Delsarte–Yudin bounds for 102 particles on the sphere S⁴ with the Riesz repulsion 1/r⁴

N = 102 classical particles lie on the unit sphere in ℝ⁵, and r is the chord between two. The energy E sums 1/r⁴ over all 5151 pairs, and E₀ is its minimum.

Bounds are rounded outwards (lower ones down, upper ones up). Gaps come from the printed bounds, and shares of the gap are rounded so that they add up.

With t = x·y = 1 − r²/2, a pair has f(t) = 1/(2 − 2t)². The zonal polynomials of S⁴ are P₁ = t, P₂ = (5t² − 1)/4, P₃ = (7t³ − 3t)/4, P₄ = (21t⁴ − 14t² + 1)/8, P₅ = (33t⁵ − 30t³ + 5t)/8, P₆ = (429t⁶ − 495t⁴ + 135t² − 5)/64, … By the addition theorem, each structure factor S_k = 1 + (1/51) Σ_pairs P_k(t) is a sum of squares. For h = Σ c_k P_k,
E = 5202 c₀ − 51 h(1) + Σ_pairs (f − h) + 51 Σ_(k≥1) c_k S_k,
so E₀ ≥ 5202 c₀ − 51 h(1) if h ≤ f and c₁, c₂, … ≥ 0.

Where should h touch f? The uniform moments are ⟨t^j⟩ = 0, 1/5, 0, 3/35, 0, 1/21, 0, 1/33, … If S₁ to S_m vanished, a particle's 101 partners would have Σ t^j = 102⟨t^j⟩ − 1 = −1, 97/5, −1, 271/35, −1, 27/7, −1, 23/11, … up to j = m. Rule m, the Gauss or Radau quadrature for these sums, puts w partners at each root t of a polynomial. As f's derivatives are nonnegative, its Hermite interpolant there is an h ≤ f. Each has c_k ≥ 0, and proves E₀ ≥ 51 Σ w f. The last column is the rule's own 1 + Σ w P_(m+1)(t), which no real configuration can make negative. All entries are calculated from the unrounded t and w.
m | polynomial | t (w) | f(t) | lower bound | S_(m+1)
1 | 101t + 1 | −0.010 (101) | 0.2451 | 1262 | −24
2 | (t + 1)(125t − 23) | −1 (16.54), 0.184 (84.46) | 0.06250, 0.3755 | 1669 | −26
3 | 120t² + 5t − 23 | −0.459 (49.24), 0.417 (51.76) | 0.1174, 0.7367 | 2239 | −10
4 | (t + 1)(161t² − 36t − 23) | −1 (4.81), −0.282 (56.91), 0.506 (39.28) | 0.06250, 0.1520, 1.024 | 2508 | −11
5 | 287t³ + 35t² − 113t − 5 | −0.670 (21.89), −0.044 (52.15), 0.592 (26.95) | 0.08959, 0.2294, 1.505 | 2778 | −4.7
6 | (t + 1)(189t³ − 28t² − 63t + 4) | −1 (1.77), −0.541 (29.81), 0.062 (47.16), 0.626 (22.26) | 0.06250, 0.1053, 0.2844, 1.791 | 2882.6 | −3.7
7 | 273t⁴ + 105t³ − 147t² − 35t + 8 | −0.800 (8.94), −0.380 (32.5), 0.149 (40.21), 0.647 (19.35) | 0.07715, 0.1313, 0.3452, 2.001 | 2935.5 | 0.29
At m = 8 the rule needs w = −0.34 at t = −1. Rule 7 has S₉ = 5.7, S₁₀ = 2.1, S₁₁ = −3.0, S₁₂ = 0.72, S₁₃ = 1.6.

For an explicit h of degree 5, round the nodes to −0.7, −0.7, 0, 0, 0.6, 0.6 (doubled where h is tangent). Calculated unrounded and shown to 5 decimals, f's divided differences are
order 0: 0.08651, 0.08651, 0.25, 0.25, 1.5625, 1.5625
order 1: 0.10177, 0.23356, 0.5, 2.1875, 7.8125
order 2: 0.18828, 0.38062, 2.8125, 9.375
order 3: 0.27478, 1.87067, 10.9375
order 4: 1.22761, 6.97448
order 5: 4.42067
h = 0.08651 + 0.10177(t + 0.7) + 0.18828(t + 0.7)² + 0.27478(t + 0.7)²t + 1.22761(t + 0.7)²t² + 4.42067(t + 0.7)²t²(t − 0.6)
= 0.25 + 0.5t − 0.12518t² + 0.4462t³ + 4.76415t⁴ + 4.42067t⁵
= 0.63332 + 1.74377 P₁ + 2.44074 P₂ + 2.55142 P₃ + 1.81491 P₄ + 1.07168 P₅.
Here f − h = (t + 0.7)²t²(t − 0.6)² f⁽⁶⁾(ξ)/720 ≥ 0, h(1) = 10.25584 and E₀ ≥ 2771.

Rule 7 violates S₁₁ ≥ 0. Linear programs go further, with h ≤ f proved in interval arithmetic.
degree | k > 7 held at S_k ≈ 0 | nearest shells t (w) with w ≥ 0.01, uncertified | lower bound | next S_k ≤ −0.002 (k ≤ 24) | seconds
11 | 11 | −0.246 (24.48), 0.181 (35.87), 0.651 (18.69) | 2943.9 | S₁₂ = −1.3 | 0.06
12 | 11, 12 | −0.161 (19.89), 0.193 (33.36), 0.651 (18.55) | 2944.9 | S₁₃ = −0.82 | 0.06
13 | 11, 12, 13 | −0.045 (18), 0.218 (28.26), 0.653 (18.28) | 2947.5 | S₂₁ = −0.13 | 0.06
21 | 11, 12, 13, 21 | −0.049 (17.86), 0.217 (28.45), 0.653 (18.28) | 2947.5 | – | 0.08

The best of 1000 numerical descents has, numerically, 70 kinds of site, with t from −0.945 to 0.743. Its verified energy gives 2947.5 ≤ E₀ ≤ 2976.6. Relative to the upper bound, the gap is 58% at degree 1, 44% at 2, 25% at 3, 16% at 4, 6.7% at 5, 3.2% at 6, 1.4% at 7, 1.1% at 11, 1.1% at 12, 0.98% at 13 and 0.98% at 21.

Of the remaining gap of 29.1, Σ (f − h) supplies 56.5% (all shares are uncertified, and from unrounded values). Here the trial's pairs are assigned to the relaxed optimum's nearest shell in t:
r | partners, relaxed | partners, trial | share of gap
0.833 | 18.3 | 18.92 | 46.1%
1.251 | 28.4 | 27.63 | 4.9%
1.448 | 17.9 | 16.75 | 0.1%
1.598 | 1.84 | 8.49 | under 0.1%
1.666 | 20.4 | 12.98 | under 0.1%
1.789 | 8.82 | 10.88 | 0.3%
1.921 | 5.39 | 5.35 | 5.1%
The S_k supply 43.5%, with 8.4% from those that the next table leaves out. Forbidding P_k at degree 21 adds the last column to the relative gap. A 0 means zero within the solvers' tolerance.
k | c_k | relaxed S_k | trial S_k | share of gap | loss
1 | 2.06 | 0 | 1.3×10⁻⁵ | under 0.1% | 80%
2 | 3.20 | 0 | 0.00021 | 0.1% | 52%
5 | 2.39 | 0 | 0.0072 | 3.1% | 13%
6 | 1.28 | 0 | 0.027 | 6.1% | 5.0%
7 | 0.510 | 0 | 0.099 | 8.9% | 1.6%
8 | 0 | 1.3 | 1.8 | 0% | 0
9 | 0 | 4.1 | 3.1 | 0% | 0
10 | 0 | 1.4 | 1.0 | 0% | 0
11 | 0.145 | 0 | 0.37 | 9.5% | 0.39%
13 | 0.0711 | 0 | 0.59 | 7.4% | 0.080%

No slack term can exceed the gap, so a ground state has every r ≥ 0.39 (by interval bounds on the last f − h; the trial's least is 0.717) and S₁ ≤ 29.1/(51c₁) ≤ 0.28, or |Σx| ≤ 5.4.